Gap of an XYZ ferromagnet at its factorizing field on the honeycomb lattice with a site on every edge

Spins ½ sit on the honeycomb lattice with a site on every edge (each corner site has 3 neighbours; each edge site has 2 neighbours). H sums a term h over the bonds: P + Q, where P projects on |↑↑⟩ − 2|↓↓⟩ and Q on the singlet. Bound the least nonzero level Δ in the limit of large tori.

All bounds are rounded outwards (lower ones down, upper ones up). The percentage width comes from the printed bounds.

In Pauli matrices, h = 1/2 − (9/20)XX′ − (1/20)YY′ − (3/20)(Z + Z′). The two uniform products of |↑⟩ ± (√2/2)|↓⟩ have zero energy, and overlap by 1/3 per site. This H also governs the second moments of a random circuit of Haar gates on sites of dimension 3.

Upper bounds. Call one ground state's spin 0 and the orthogonal spin 1. Then h gives 01 the energy 9/10 and 11 the energy 1/5, with amplitude −1/10 for 01 ↔ 10 and −√2/5 for 01 ↔ 11. Waves of a few flips become orthogonal to both ground states on large tori. One flip spread evenly over all sites costs 12/5 × 4/5 = 48/25. The normalized uniform waves of one flip on corner sites, one flip on edge sites and two on bonds have the matrix [[27/10,−√6/10,−√6/5], [−√6/10,9/5,−2/5], [−√6/5,−2/5,29/10]], whose lowest level gives Δ ≤ 1.54. The best one-flip Bloch wave found gives Δ ≤ 1.74. Bloch waves of all configurations within 1, 2, 3, 4 moves of one flip (11, 29, 81, 249 per cell, 0.06 s) give 1.54, 1.47, 1.46, 1.45, and 67.4% of the best one's weight is on single flips. Allowing up to 5 moves gains nothing in the first 3 digits.

Lower bounds come from H² ≥ γH. In H², products of disjoint bonds are ≥ 0, and adjacent ones obey {h,h′} ≥ −c(h + h′), with c set by the worse parity sector of three spins:
on ↑↑↑, ↓↓↑, ↓↑↓, ↑↓↓: h + h′ = [[4,−4,0,−4], [−4,13,−5,0], [0,−5,10,−5], [−4,0,−5,13]]/10, {h,h′} = [[8,−28,40,−28], [−28,80,−65,41], [40,−65,50,−65], [−28,41,−65,80]]/100, c = 3/10
Also h² = h. So each bond is left with γ = 1 − 3 × 0.3, and Δ ≥ 1/10.

Knabe's argument squares the star of bonds at each site, which counts each adjacent pair once and each h² twice. The star of 3 at corner sites has gap (15 − √61)/10 ≥ 0.718 and the star of 2 at edge sites has gap 7/10. Then each bond is left with γ = 0.718 + 0.7 − 1, and Δ ≥ 0.418.

A semidefinite program instead splits H² − γH, sharing out its nearby products and each P and Q among clusters so that every cluster's operator is ≥ 0:
clusters added | shapes so far | unknown weights | Δ ≥ | seconds
three connected sites | 2 | 4 | 0.0999 | 0.02
a site with its neighbours and all their mutual bonds | 3 | 7 | 0.419 | 0.03
all connected sets of 4 | 4 | 16 | 0.435 | 0.05
all connected sets of 5 | 7 | 42 | 0.466 | 0.1
Without the products of disjoint bonds, the last row would give 0.444.

So 0.466 ≤ Δ ≤ 1.45, a width of 68% of the upper bound.